Raising a lower bound a few Pauli strings at a time: one N–H σ bond and one lone pair of dimethylamine with its N–H7 bond stretched to 1.20 Å

Dimethylamine (C₂H₇N, SMILES CNC, with its heavy atoms numbered from the left), with its N–H7 bond stretched from 1.02 to 1.20 Å. We keep 4 electrons in 3 atom-centred combinations of RHF/cc-pVDZ orbitals, and freeze the other 22. They are 1 = sp(N), 2 = sp(N→H7), 3 = s(H7).

Let a_p and b_p remove an up and a down electron from orbital p, and E_pq = a_p†a_q + b_p†b_q. Then H = Σ h_pq E_pq + ½ Σ (pq|rs) (E_pq E_rs − δ_qr E_ps) is defined by these rounded integrals, with h_pq = h_qp and (pq|rs) = (qp|rs) = (rs|pq). Any others are set to zero. That can drop small repulsion integrals, apart from their mean field, which we add to h. With that and the rounding, this H is only a model of the active space. Energies are in millihartree.
h11 = −2166, h22 = −2311, h33 = −1595, h12 = −157, h13 = −67, h23 = −303
(11|11) = 726, (11|22) = 643, (11|33) = 351, (22|22) = 882, (22|33) = 470, (33|33) = 747
(12|12) = 58, (13|13) = 6, (23|23) = 15
(11|12) = 28, (11|13) = 18, (11|23) = −21, (22|12) = 41, (22|13) = 4, (22|23) = −7, (33|12) = 28, (33|13) = −19, (33|23) = 22
(12|13) = −3, (12|23) = 5, (13|23) = −2

Number the spin orbitals so that c_p = a_p and c_(p+3) = b_p. The Jordan–Wigner transformation gives each a qubit, with c_j = Z_1⋯Z_(j−1)(X_j + iY_j)/2, so that its occupation is (1 − Z_j)/2. Then H is the average of this sum and its image under the exchange of up and down, j ↔ j + 3:
−4058.75 + 841 Z1 + 793.5 Z2 + 411 Z3 − 93.5 Y1Y2 − 93.5 X1X2 − 315 Y2Y3 − 315 X2X3 + 292.5 Z1Z2 + 172.5 Z1Z3 + 181.5 Z1Z4 + 321.5 Z1Z5 + 175.5 Z1Z6 + 0.5 Y1Y3 + 0.5 X1X3 + 227.5 Z2Z3 + 220.5 Z2Z5 + 235 Z2Z6 + 186.75 Z3Z6 − 66 Y1Z2Y3 − 66 X1Z2X3 + 9 Z1Y2Y3 + 9 Z1X2X3 − 14 Y1Y2Z4 − 14 X1X2Z4 + 10.5 Z1Y5Y6 + 10.5 Z1X5X6 − 15 Y1Y2Z3 − 20.5 Y1Y2Z5 − 14 Y1Y2Z6 − 15 X1X2Z3 − 20.5 X1X2Z5 − 14 X1X2Z6 + 3.5 Y2Y3Z5 + 3.5 X2X3Z5 − 11 Y2Y3Z6 − 11 X2X3Z6 − 9 Y1Z2Y3Z4 − 9 X1Z2X3Z4 + 14.5 Y1Y2Y4Y5 + 29 Y1Y2X4X5 + 2.5 Y1Y2Y5Y6 + 2.5 Y1Y2X5X6 − 2 Y1Z2Y3Z5 + 9.5 Y1Z2Y3Z6 + 14.5 X1X2X4X5 + 2.5 X1X2Y5Y6 + 2.5 X1X2X5X6 − 2 X1Z2X3Z5 + 9.5 X1Z2X3Z6 + 3.75 Y2Y3Y5Y6 + 7.5 Y2Y3X5X6 + 3.75 X2X3X5X6 − 1.5 Y1Z2Y3Y4Y5 − 1.5 X1Z2X3Y4Y5 − 1.5 Y1Z2Y3X4X5 − Y1Z2Y3Y5Y6 − Y1Z2Y3X5X6 − 1.5 X1Z2X3X4X5 − X1Z2X3Y5Y6 − X1Z2X3X5X6 + 1.5 Y1Z2Y3Y4Z5Y6 + 3 Y1Z2Y3X4Z5X6 + 1.5 X1Z2X3X4Z5X6

E₀ is the lowest energy of this finite-basis H for N↑ = 2 up and N↓ = 2 down electrons. ⟨H⟩ is linear in the moments, the expectation values of Pauli strings. As H is real, we can take the state to be real. Then strings with an odd number of Y's have moment zero, and so do those that change N↑ by an odd number. We also average the state over the exchange, so that images have the same moment. Minimizing ⟨H⟩ over all values of the moments that meet a chosen set of necessary conditions is a semidefinite program, and gives a lower bound (the moment or sum-of-squares hierarchy, or bootstrap).

The conditions that we impose are:
- Box bounds: every moment is within ±1.
- The square O†O has ⟨O†O⟩ ≥ 0 for every real combination O of the operators in a chosen basis, so that their moment matrix ⟨A†B⟩ is positive semidefinite. The basis can hold 1 and any string that is quadratic in the fermions: a single Z, or X or Y on each of two qubits with Z's between them, times i if it has one Y. The matrix has two blocks: mixed, for those that change N↑ by one, and same-spin, for the others. A moment enters the program when it first appears in H or in a condition, so a larger basis can bring new unknowns. So we test a candidate on the known part of its matrix, leaving out the operators whose products with it are new moments.
- Sum rules: ⟨(2N↑ − 4)P⟩ = ⟨(2N↓ − 4)P⟩ = 0 for every operator P that the basis can hold, where 2N↑ = 3 − Z1 − Z2 − Z3 and 2N↓ = 3 − Z4 − Z5 − Z6.

This H is small enough to diagonalize, so we do that first. To make a trial state, we take the main kets of the exact lowest state, and optimize and round their amplitudes. This trial state, which we don't normalize, gives an upper bound. Its kets give the qubits in order, with Z = 1 on 0 and Z = −1 on 1.
ψ = 50|101110⟩ + 50|110101⟩ + 46|110110⟩ + 32|101101⟩ − 2|011101⟩ − 2|101011⟩ − 2|011011⟩
Its energy is U ≈ −5633.290. By the gap we mean U minus the lower bound, and by a gain or loss a rise or fall of the lower bound. We also use E₀ to judge our progress and decide when to stop.

We start with these operators in the basis:
Block same-spin: all but iY4X5, Y4Y5, iY4Z5X6, Y4Z5Y6, X4X5, iX4Y5, X4Z5X6, iX4Z5Y6, iY5X6, Y5Y6, X5X6 and iX5Y6
The bound is then −5746.9.

At each step we look for single operators or small groups that would rule out the current minimizer, and shortlist them, mainly by cheap estimates that use ψ. We try each candidate by solving again, and keep the one that raises the bound most per operator. Those that we show or work through are picked afterwards: the winner, and a sample that favours large gains and violations. Choices are made before rounding, and ties or very near ties are broken arbitrarily. Gains, losses and computed bounds follow from the rounded gaps, so a very small gain or loss shows as zero. Moments, matrix entries, weights and other diagnostics are each rounded from unrounded values, so they can disagree in the last digits, or show as zero when small. Numbers are computed in floating point unless they are called proved. Proved bounds are rounded outwards, and the windows between them come from the printed numbers. By the minimizer we mean the optimal moments, taken near their analytic centre if they aren't unique.

The dual solution is a certificate: it writes ⟨H⟩ as the bound plus nonnegative terms, such as weighted squares. A term's slack is its value in ψ, so the slacks add up to the gap and show where the bound, or ψ, falls short. In a tight certificate, an operator's square can therefore have a large weight only if the operator nearly annihilates ψ. A certificate's split into squares isn't unique, so squares that we quote in different places can come from different splits.

Step 1. The gap is 113.6. We try 23 candidates, and show 8.
Terms with most slack, taking at most one from each block: 29(1 + ⟨Y1Y2X4X5⟩) has 29; 7.5(1 + ⟨Y2Y3X5X6⟩) has 15; 15(1 + ⟨Y1Y2Y4Y5⟩) has 14.
(a) The minimizer has ⟨Y2Y3Y5Y6⟩ = −1 (0.97 in ψ; coefficient 3.75 in ⟨H⟩, counting every term with this moment), ⟨Z1Y2Y3⟩ = −0.96 and ⟨Z1Y5Y6⟩ = −0.97. For O = Z1 + Y2Y3 + Y5Y6,
⟨O†O⟩ = 3 + 2⟨Z1Y2Y3⟩ + 2⟨Z1Y5Y6⟩ + 2⟨Y2Y3Y5Y6⟩ = 3.00 − 1.92 − 1.94 − 2.00 = −2.86, against 1.1 in ψ.
Adding Y5Y6 would constrain ⟨Y2Y3X5X6⟩, ⟨Y2Y3Y5Y6⟩, ⟨Y1Y2Y5Y6⟩, ⟨X1X2Y5Y6⟩ and 2 more, whose box-bound terms have slack 15 + 7 + 2 + 2 + 2 = 28. It gains 28.0.
(b) The minimizer has ⟨Y1Y2Y4Y5⟩ = −1 (−0.01 in ψ; coefficient 14.5 in ⟨H⟩), ⟨Y1Y2X4X5⟩ = −1 (−0.01 in ψ; coefficient 29 in ⟨H⟩), ⟨Y1Y2X5X6⟩ = −1 (−0.02 in ψ; coefficient 2.5 in ⟨H⟩), ⟨Z1Z2⟩ = 0.13 and ⟨X1X3⟩ = −0.01. For O = Y4Y5 + 0.6 Y1Y2 + 0.6 X1X2 + 0.6 X2X3,
⟨O†O⟩ = 2.08 + 1.2⟨Y1Y2Y4Y5⟩ + 1.2⟨Y1Y2X4X5⟩ + 1.2⟨Y1Y2X5X6⟩ − 0.72⟨Z1Z2⟩ + 0.72⟨X1X3⟩ = 2.08 − 1.20 − 1.20 − 1.20 − 0.09 − 0.01 = −1.62, against 1.9 in ψ.
Adding Y4Y5 would constrain ⟨Y1Y2X4X5⟩, ⟨Y1Y2Y4Y5⟩, ⟨Y1Y2Y5Y6⟩, ⟨Y1Y2X5X6⟩ and 2 more, whose box-bound terms have slack 29 + 14 + 2 + 2 + 3 = 50. It gains 48.5.
Gains from other candidates: Y4Y5, X4X5 and Y5Y6 → 94.5; Y4Y5, X4X5 and X5X6 → 94.5; Y4Z5Y6 → 9.8; Y4Z5Y6, X4X5 and X4Z5X6 → 63.1; X5X6 → 28.0; iY1Z2Z3Z4X5, X1Z2Z3Z4X5 and iX2Z3Y4 → 26.2.
We keep Y4Y5. The new certificate has Y4Y5 in the square of X1X2 − 0.81 iY1X2 + 0.5 Y1Y2 + 0.19 Y4Y5 + …, with weight 77, and its cross terms with Y4Y5 supply all of the coefficient 29 of ⟨Y1Y2X4X5⟩ in ⟨H⟩.

Step 2. The gap is 65.1. We try 23 candidates, and show 7.
Terms with most slack: 7.5(1 + ⟨Y2Y3X5X6⟩) has 15; 15(1 + ⟨X1X2X4X5⟩) has 14.
(a) The minimizer has ⟨Y1Z2Y3X4X5⟩ = 1 (0.02 in ψ; coefficient −1.5 in ⟨H⟩), ⟨Y1Z2Y3Y5Y6⟩ = 1 (0.02 in ψ; coefficient −1 in ⟨H⟩), ⟨Y1Z2Y3X5X6⟩ = 1 (0.02 in ψ; coefficient −1 in ⟨H⟩), ⟨X1X3⟩ = −0.01 and ⟨Z2Z3⟩ = −0.99. For O = Y1Z2Y3 − 0.7 X4X5 − 0.4 Y5Y6 − 0.4 X5X6,
⟨O†O⟩ = 1.81 − 1.4⟨Y1Z2Y3X4X5⟩ − 0.8⟨Y1Z2Y3Y5Y6⟩ − 0.8⟨Y1Z2Y3X5X6⟩ + 0.56⟨X1X3⟩ − 0.32⟨Z2Z3⟩ = 1.81 − 1.40 − 0.80 − 0.80 − 0.01 + 0.32 = −0.88, against 2.0 in ψ.
Adding X4X5, Y5Y6 and X5X6 would constrain ⟨Y2Y3X5X6⟩, ⟨X1X2X4X5⟩, ⟨Y2Y3Y5Y6⟩, ⟨X2X3X5X6⟩ and 8 more, whose box-bound terms have slack 15 + 14 + 7 + 7 + 12 = 55. They gain 54.8, and separately they gain 23.2, 25.3 and 25.3.
(b) The minimizer has ⟨Y2Y3Y5Y6⟩ = −1 (0.97 in ψ; coefficient 3.75 in ⟨H⟩) and ⟨Y2Y3⟩ = 0.95. For O = Y2Y3 + Y5Y6 − 1,
⟨O†O⟩ = 3 + 2⟨Y2Y3Y5Y6⟩ − 4⟨Y2Y3⟩ = 3.00 − 2.00 − 3.80 = −2.80, against 1.1 in ψ.
Adding Y5Y6 would constrain ⟨Y2Y3X5X6⟩, ⟨Y2Y3Y5Y6⟩, ⟨X1X2Y5Y6⟩, ⟨Y1Z2Y3Y5Y6⟩ and ⟨X1Z2X3Y5Y6⟩, whose box-bound terms have slack 15 + 7 + 2 + 1 + 1 = 26. It gains 25.3.
Gains from other candidates: X4X5 → 23.2; X4Z5X6, Y5Y6 and X5X6 → 43.1; X5X6 → 25.3; iY2Z3Z4Z5X6, iX3Z4Y5 and X3Z4Z5X6 → 13.5; X2Z3Z4X5, iX2Z3Z4Z5Y6 and iY3Z4X5 → 13.5.
We keep Y5Y6. To see why Y5Y6 and the constant go together, note that Y5Y6|110110⟩ = |110101⟩. These kets have amplitudes 46 and 50 in ψ, so they cancel in Y5Y6 − 0.92. Its square averages to 0.086 in ψ, against 1.0 for Y5Y6 alone. The new certificate has Y5Y6 in the square of Z3 + 0.59 Z6 − 0.52 Y5Y6 − 0.43 X2X3 + 0.98 + …, with weight 17, and its cross terms with Y5Y6 supply all of the coefficient 7.5 of ⟨Y2Y3X5X6⟩ in ⟨H⟩.

Step 3. The gap is 39.8. We try 23 candidates, and show 10.
Terms with most slack: 15(1 + ⟨X1X2X4X5⟩) has 14; 3.8(1 + ⟨X2X3X5X6⟩) has 7.
(a) The minimizer has ⟨X1X2X4X5⟩ = −1 (−0.01 in ψ; coefficient 14.5 in ⟨H⟩), ⟨X1Z2X3X4X5⟩ = 1 (0.02 in ψ; coefficient −1.5 in ⟨H⟩), ⟨X1X2X5X6⟩ = −1 (−0.02 in ψ; coefficient 2.5 in ⟨H⟩) and ⟨X1X3⟩ = −0.02. For O = X4X5 + 0.6 X1X2 − 0.6 X1Z2X3 + 0.6 X2X3,
⟨O†O⟩ = 2.08 + 1.2⟨X1X2X4X5⟩ − 1.2⟨X1Z2X3X4X5⟩ + 1.2⟨X1X2X5X6⟩ + 0.72⟨X1X3⟩ = 2.08 − 1.20 − 1.20 − 1.20 − 0.01 = −1.53, against 2.0 in ψ.
Adding X4X5 would constrain ⟨X1X2X4X5⟩, ⟨X1X2X5X6⟩, ⟨Y1Z2Y3X4X5⟩ and ⟨X1Z2X3X4X5⟩, whose box-bound terms have slack 14.3 + 2.4 + 1.5 + 1.5 = 19.7. It gains 20.7.
(b) The minimizer has ⟨X2X3X5X6⟩ = −1 (0.97 in ψ; coefficient 3.75 in ⟨H⟩) and ⟨X2X3⟩ = 0.95. For O = X2X3 + X5X6 − 1,
⟨O†O⟩ = 3 + 2⟨X2X3X5X6⟩ − 4⟨X2X3⟩ = 3.00 − 2.00 − 3.80 = −2.80, against 1.1 in ψ.
Adding X5X6 would constrain ⟨X2X3X5X6⟩, ⟨X1X2X5X6⟩, ⟨Y1Z2Y3X5X6⟩ and ⟨X1Z2X3X5X6⟩, whose box-bound terms have slack 7.4 + 2.4 + 1.0 + 1.0 = 11.8. It gains 11.2.
Gains from other candidates: Y4Z5Y6 → 7.1; Y4Z5Y6, X4X5 and X4Z5X6 → 29.3; X4X5, X4Z5X6 and X5X6 → 34.7; X4Z5X6 → 7.5; Y1Z2Z3Y4, iX1Z2Z3Y4 and iY2Z3Z4X5 → 12.0; iX1Z2Z3Y4, iY2Z3Z4X5 and Y2Z3Z4Z5Y6 → 9.6; iX1Z2Z3Y4, iY2Z3Z4X5 and X3Z4X5 → 9.6; X1Z2Z3Z4X5, iY2Z3X4 and Y2Z3Y4 → 12.0.
We keep X4X5.

Step 4. The gap is 19.06. We try 24 candidates, and show 10.
Terms with most slack: 3.8(1 + ⟨X2X3X5X6⟩) has 7.4; 3.0(1 + ⟨Y1Z2Y3X4Z5X6⟩) has 2.9.
(a) The minimizer has ⟨X2X3X5X6⟩ = −1 (0.97 in ψ; coefficient 3.75 in ⟨H⟩) and ⟨X2X3⟩ = 0.95. For O = X2X3 + X5X6 − 1,
⟨O†O⟩ = 3 + 2⟨X2X3X5X6⟩ − 4⟨X2X3⟩ = 3.00 − 2.00 − 3.80 = −2.80, against 1.1 in ψ.
Adding X5X6 would constrain ⟨X2X3X5X6⟩, ⟨Y1Z2Y3X5X6⟩ and ⟨X1Z2X3X5X6⟩, whose box-bound terms have slack 7.4 + 1.0 + 1.0 = 9.4. It gains 8.76.
(b) For O = iX2Z3Z4Y5 + Y3Z4Y5 + iY3Z4Z5X6,
⟨O†O⟩ = 3 − 4⟨X2X3⟩ + 2⟨X2X3X5X6⟩ = 3.00 − 3.80 − 2.00 = −2.80, against 1.1 in ψ.
Adding iX2Z3Z4Y5, Y3Z4Y5 and iY3Z4Z5X6 would constrain ⟨X2X3X5X6⟩, whose box-bound term has slack 7.4. They gain 6.72.
Gains from other candidates: iY4X5, iX4Y5 and iX4Z5Y6 → 0.78; iY4Z5X6 and iX4Z5Y6 → 0.54; X4Z5X6 → 6.14; iY1Z2Z3X4, X1Z2Z3X4 and Y3Z4Z5Y6 → 2.56; iY1Z2Z3X4, X1Z2Z3X4 and iX3Z4Z5Y6 → 1.28; Y1Z2Z3Y4, iX1Z2Z3Y4 and X3Z4Z5X6 → 2.56; Y1Z2Z3Y4, iX3Z4Y5 and X3Z4Z5X6 → 2.04; iX2Z3Z4Y5, X2Z3Z4Z5X6 and iY3Z4Z5X6 → 6.72.
We keep X5X6.

In tables, O combines the new operators, and perhaps some already in the basis, so that its square has a negative average at the minimizer.

Step 5. The gap is 10.30. We try 24 candidates, and show 7.
Terms with most slack: 3.0(1 + ⟨Y1Z2Y3X4Z5X6⟩) has 2.9; the square of Y1Y2 + X1X2 − 0.76 iY1X2 + 0.76 iX1Y2 + … with weight 42 has 2.1.
The off-diagonal moments that lower the minimizer's energy most, relative to ψ, are ⟨Y1Z2Y3X4Z5X6⟩ = −1 (−0.02 in ψ; coefficient 3 in ⟨H⟩), ⟨Y1Y2X4X5⟩ = −0.08 (−0.01 in ψ; coefficient 29 in ⟨H⟩), ⟨Y1Z2Y3Y4Z5Y6⟩ = −1 (−0.02 in ψ; coefficient 1.5 in ⟨H⟩) and ⟨X1Z2X3X4Z5X6⟩ = −1 (−0.02 in ψ; coefficient 1.5 in ⟨H⟩).
add | O | ⟨O†O⟩ | in ψ | gain
Y4Z5Y6 | Y4Z5Y6 + 0.6 Y1Z2Y3 + 0.6 X1Z2X3 + 0.6 X4X5 | −1.3 | 1.0 | 5.20
X4Z5X6 | X4Z5X6 + 0.6 Y1Z2Y3 + 0.6 X1Z2X3 + 0.6 Y4Y5 | −1.3 | 1.0 | 5.20
iY1Z2Z3X4, Y1Z2Z3Y4, X3Z4Z5X6 | Y1Z2Z3Y4 + 0.7 iY1Z2Z3X4 − 0.7 X3Z4Z5X6 | −0.81 | 0.55 | 2.56
Y1Z2Z3Y4, iX1Z2Z3Y4, X3Z4Z5X6 | Y1Z2Z3Y4 + 0.7 iX1Z2Z3Y4 − 0.7 X3Z4Z5X6 | −0.81 | 0.55 | 2.56
iY1Z2Z3Z4Z5X6, X3X4, iX3Y4 | iX3Y4 + 0.7 iY1Z2Z3Z4Z5X6 − 0.7 X3X4 | −0.81 | 0.55 | 2.56
X1Z2Z3X4, iX1Z2Z3Y4, Y3Z4Z5Y6 | X1Z2Z3X4 − 0.7 iX1Z2Z3Y4 − 0.7 Y3Z4Z5Y6 | −0.81 | 0.55 | 2.56
iX1Z2Z3Z4Z5Y6, iY3X4, Y3Y4 | iY3X4 + 0.7 iX1Z2Z3Z4Z5Y6 + 0.7 Y3Y4 | −0.81 | 0.55 | 2.56
We keep Y4Z5Y6.

Step 6. The gap is 5.10. We try 22 candidates, and show 6.
Terms with most slack: the square of Z2 + 0.59 Z5 − 0.53 Y5Y6 + 2.13 + … with weight 5.5 has 1.7; 1.5(1 + ⟨X1Z2X3X4Z5X6⟩) has 1.5.
(a) The minimizer has ⟨X1Z2X3X4Z5X6⟩ = −1 (−0.02 in ψ; coefficient 1.5 in ⟨H⟩) and ⟨Z1⟩ = −0.99. For O = X1Z2Z3Z4Z5X6 − 0.7 iY1Z2Z3Z4Z5X6 − 0.7 Y3Y4,
⟨O†O⟩ = 1.98 + 1.4⟨Z1⟩ + 1.4⟨X1Z2X3X4Z5X6⟩ = 1.98 − 1.39 − 1.40 = −0.81, against 0.55 in ψ.
Adding iY1Z2Z3Z4Z5X6, X1Z2Z3Z4Z5X6 and Y3Y4 gains 1.29.
(b) For O = X1Z2X3 − 0.7 iY1Z2X3 + 0.7 X4Z5X6,
⟨O†O⟩ = 1.98 + 1.4⟨Z1⟩ + 1.4⟨X1Z2X3X4Z5X6⟩ = 1.98 − 1.39 − 1.40 = −0.81, against 0.55 in ψ.
Adding X4Z5X6 gains 1.48.
Gains from other candidates: X1Z2Z3X4, iX1Z2Z3Y4 and iY3Z4Z5X6 → 1.29; iX1Z2Z3Y4, Y3Z4Y5 and iY3Z4Z5X6 → 1.01; iX1Z2Z3Z4Y5, X1Z2Z3Z4Z5X6 and Y3Y4 → 1.01; X1Z2Z3Z4Z5X6, iY3X4 and Y3Y4 → 1.29.
We keep X4Z5X6.

Step 7. The gap is 3.62.
Terms with most slack: the square of Z2 + 0.59 Z5 − 0.52 Y5Y6 + 2.14 + … with weight 5.5 has 1.7.
Off the diagonal, the energy is lowered most by ⟨Y1Y2X4X5⟩ = −0.06 (−0.01 in ψ; coefficient 29 in ⟨H⟩), ⟨Y2Y3X5X6⟩ = 0.81 (0.97 in ψ; coefficient 7.5 in ⟨H⟩) and ⟨Y1Y2⟩ = −0.004 (−0.015 in ψ; coefficient −93.5 in ⟨H⟩).
We find no single operator or small group that rules out the minimizer.
A larger group can help where its members can't. So when progress is slow, we may also add many of a block's operators at once, and repeatedly drop those that the certificate needs least. Of the groups along the way that are small enough for one step (never over 14) and keep over 15% of the gain that the pruning starts with, we take the one that gains most per operator. Blocks that lack fewer than four operators are left out. A dash means that the operators added gain too little to be worth pruning, or that pruning left no such group.
block | missing operators | gain from all | group left by pruning | its gain | per operator
same-spin | 6 | 0.00 | – | – | –
mixed | 36 | 3.55 | iY1Z2Z3X4, Y1Z2Z3Y4, X1Z2Z3X4, iX1Z2Z3Y4, iY2Z3Z4X5, Y2Z3Z4Y5, Y2Z3Z4Z5Y6, X2Z3Z4X5, iX2Z3Z4Y5, iX2Z3Z4Z5Y6 | 2.87 | 0.29
We keep iY1Z2Z3X4, Y1Z2Z3Y4, X1Z2Z3X4, iX1Z2Z3Y4, iY2Z3Z4X5, Y2Z3Z4Y5, Y2Z3Z4Z5Y6, X2Z3Z4X5, iX2Z3Z4Y5 and iX2Z3Z4Z5Y6.

If a square averages to −v at the minimizer, forcing it up to zero should raise the bound by about kv²/2, where k is its stiffness. A new operator often gains more than that, since it allows other squares too. One extra solve gives the stiffness of every square: 1/k = gᵀ(∇²Φ)⁻¹g, where g is the gradient of that average with respect to the independent moments, and Φ = −μ Σ log det is the interior-point solver's barrier, summed over the blocks and scalar inequalities, at the central path's point with μ = gap/200. These estimates can be a poor guide, so we leave them out at steps where box bounds account for much of the gap, and out of a step's table, or its set of worked examples, if that has an estimate far above the gap.

Step 8. The gap is 0.748. We try 34 candidates, and show 11.
Terms with most slack: the square of Z2 − 0.61 iY2X3 + 0.6 iX2Y3 − 0.55 Z6 + … with weight 141 has 0.52; the square of X2Z3Z4X5 − 0.95 Y1Z2Z3Y4 − 0.91 iX2Z3Z4Z5Y6 − 0.55 iY1Z2Z3X4 + … with weight 42 has 0.18.
The minimizer has ⟨Y2Y3X5X6⟩ = 0.890 (0.97 in ψ; coefficient 7.5 in ⟨H⟩), ⟨Y2Y3⟩ = 0.955, ⟨X2X3⟩ = 0.955 and ⟨Z2Z5⟩ = −0.231. For O = X2Z3Z4X5 − 0.5 iX2Z3Z4Z5Y6 − 0.5 iY3Z4X5 − 0.2 Y2Z3Z4Y5,
⟨O†O⟩ = 1.54 − ⟨Y2Y3⟩ − ⟨X2X3⟩ + 0.4⟨Z2Z5⟩ + 0.5⟨Y2Y3X5X6⟩ = 1.5400 − 0.9550 − 0.9550 − 0.0924 + 0.4450 = −0.0174, against 0.022 in ψ.
Adding iY3Z4X5 would bring in the new moment ⟨Y1Z2X3Y4X5⟩, and give the enlarged matrix the lowest eigenvalue −0.024, whose eigenvector's square has stiffness 2600, which suggests a gain of 0.75, except that a gain can't exceed the gap. It gains 0.529.
Gains from other candidates: iY4X5 → 0.204; iX4Y5 → 0.194; iX4Z5Y6 → 0.019; X2Z3Z4Z5X6 → 0.056; X2Z3Z4Z5X6 and Y3Z4Y5 → 0.558; iY3Z4X5, X3Z4X5 and iX3Z4Z5Y6 → 0.533; Y3Z4Y5 → 0.026; Y3Z4Z5Y6 → 0.215; X3Z4X5 → 0.474; iX3Z4Z5Y6 → 0.265.
We keep iY3Z4X5. The new certificate has iY3Z4X5 in the square of X2Z3Z4X5 − 0.71 X1Z2Z3X4 − 0.64 iX2Z3Z4Z5Y6 − 0.3 iY3Z4X5 + …, with weight 34.

Step 9. The gap is 0.219. We try 30 candidates, and show 10.
Terms with most slack: the square of X2Z3Z4X5 − 0.74 Y1Z2Z3Y4 − 0.66 iX2Z3Z4Z5Y6 − 0.54 iY1Z2Z3X4 + … with weight 40 has 0.15; the square of Z2 + 0.95 iX2Y3 − 0.88 iX1Y2 − 0.86 Y1Y2 + … with weight 117 has 0.030.
add | lowest eigenvector of the enlarged matrix | eigenvalue −v | eigenvector's square in ψ | k | kv²/2 | gain
iY4X5 | 0.5 iY4X5 − 0.5 X4X5 + 0.4 iY1X2 − 0.4 X1X2 + … | −0.0035 | 0.00016 | 11000 | 0.067 | 0.116
iY4Z5X6 | 0.5 iY4Z5X6 + 0.5 iY1X2 − 0.5 X4Z5X6 − 0.5 X1X2 + … | −0.00074 | 0.00011 | 26000 | 0.007 | 0.011
iX4Y5 | 0.5 iX4Y5 + 0.5 iX1Y2 + 0.5 Y4Y5 + 0.4 Y1Y2 + … | −0.0069 | 0.00018 | 1200 | 0.029 | 0.112
Y1Z2Z3Z4Y5, Y2Z3Y4 | 0.7 X2Z3Z4X5 − 0.4 iX2Z3Z4Z5Y6 − 0.3 Y1Z2Z3Y4 − 0.3 X1Z2Z3X4 + … | −0.00052 | 0.0012 | 310000 | 0.042 | 0.040
X1Z2Z3Z4X5, iX1Z2Z3Z4Z5Y6 | 0.4 iY1Z2Z3X4 + 0.4 iX2Z3Z4Z5Y6 − 0.4 iX1Z2Z3Y4 − 0.3 iY2Z3Z4X5 + … | −0.0018 | 0.00068 | 8800 | 0.014 | 0.042
Y2Z3Y4 | 0.6 X2Z3Z4X5 − 0.4 X1Z2Z3X4 − 0.3 iX2Z3Z4Z5Y6 + 0.019 Y2Z3Y4 + … | −0.00033 | 0.0011 | 680000 | 0.037 | 0.027
iY2Z3Z4Z5X6 | 0.4 iX2Z3Z4Z5Y6 − 0.4 iY2Z3Z4Z5X6 + 0.4 iY1Z2Z3X4 − 0.4 X2Z3Z4X5 + … | −0.00065 | 0.0026 | 25000 | 0.005 | 0.008
X2Z3Z4Z5X6 | 0.6 iX1Z2Z3Y4 + 0.5 X2Z3Z4Z5X6 − 0.5 iX2Z3Z4Y5 − 0.3 iY1Z2Z3X4 + … | −0.0045 | 0.0023 | 1600 | 0.016 | 0.043
X3Z4X5 | 0.7 iY1Z2Z3X4 + 0.4 iX2Z3Z4Z5Y6 + 0.4 Y1Z2Z3Y4 + 0.3 X3Z4X5 + … | −0.00015 | 0.0018 | 11000 | <0.001 | 0.004
iX3Z4Y5 | 0.4 iX3Z4Y5 + 0.4 iY1Z2Z3X4 − 0.4 iY3Z4X5 − 0.3 iX1Z2Z3Y4 + … | −0.00077 | 0.0027 | 14000 | 0.004 | 0.010
We keep iY4X5. Note that iY4X5|101110⟩ = X4X5|101110⟩. So this ket of ψ is annihilated by iY4X5 − X4X5. Its square averages to 0.004 in ψ, against 1.0 for iY4X5 alone. The new certificate has iY4X5 in the square of iY4X5 − 0.92 X4X5 − 0.73 iX1Y2 − 0.67 Y1Y2 + …, with weight 33.

With 18 operators added, the bound is −5633.393 and the gap is 0.103. We stop here, because little is left to gain in this way.

Gains from completing one block: same-spin → 0.011; mixed → 0.031.
Putting every allowed operator into the basis would leave a gap of 0.072.

A cheaper search takes the candidate with the highest score per operator at each step, without trying the others. Let −v be the lowest eigenvalue that the candidate's block would have at the minimizer, and s the average in ψ of that eigenvector's square. From the same start, each score picks up to 16 operators, and stops sooner if it finds no candidate that fits. These are its picks, and the gap after each:
By the violation v: Y5Y6 → 85.6; X5X6 → 71.8; Y4Z5Y6 → 64.0; X4X5 → 21.95; Y4Y5 → 5.10; X4Z5X6 → 3.62.
By the relative violation v/(v + s): Y5Y6 → 85.6; X5X6 → 71.8; Y4Z5Y6 → 64.0; X4X5 → 21.95; Y4Y5 → 5.10; X4Z5X6 → 3.62.
By their product v²/(v + s): Y5Y6 → 85.6; X5X6 → 71.8; Y4Z5Y6 → 64.0; X4X5 → 21.95; Y4Y5 → 5.10; X4Z5X6 → 3.62.
The search above, which also added many operators at once and pruned them, left 0.748 after 16 operators.

The sum-of-squares certificate for the conditions that we chose, rounded to rational numbers and verified in exact arithmetic, proves E₀ ≥ −5633.393. These are some of its main squares:
weight | operator | slack
291 | iY2X3 − 0.78 Z2 − 0.55 X2X3 + 0.45 Y2Y3 + … | 0.031
62 | iX1Z2Y3 + 0.96 Y1Z2Y3 − 0.51 Y1Y2 − 0.46 iX1Y2 + … | 0.019
59 | X1Z2Z3X4 − 0.9 iY1Z2Z3X4 − 0.84 iX1Z2Z3Y4 − 0.75 Y1Z2Z3Y4 + … | 0.009
33 | iX1Y2 + 0.92 Y1Y2 − 0.8 iY4X5 + 0.74 X4X5 + … | 0.017
19 | X2Z3Z4X5 − 0.65 iY2Z3Z4X5 + 0.64 iX1Z2Z3Y4 − 0.52 Y2Z3Z4Z5Y6 + … | 0.019
Note that iY2X3|110110⟩ = Z2|101110⟩. These kets have amplitudes 46 and 50 in ψ, so they cancel in iY2X3 − 0.92 Z2. Its square averages to 0.086 in ψ, against 1.0 for iY2X3 alone.
Note that iX1Z2Y3|101110⟩ = −Y1Z2Y3|101110⟩. So this ket of ψ is annihilated by iX1Z2Y3 + Y1Z2Y3. Its square averages to 0.004 in ψ, against 1.0 for iX1Z2Y3 alone.
Note that X1Z2Z3X4|101110⟩ = iY1Z2Z3X4|101110⟩. So this ket of ψ is annihilated by X1Z2Z3X4 − iY1Z2Z3X4. Its square averages to 0.004 in ψ, against 1.0 for X1Z2Z3X4 alone.

With the trial state, we have proved −5633.393 ≤ E₀ ≤ −5633.289, a window of 0.104. Our earlier diagonalization gave E₀ ≈ −5633.362, so the lower bound is off by 0.031 and the upper by 0.073.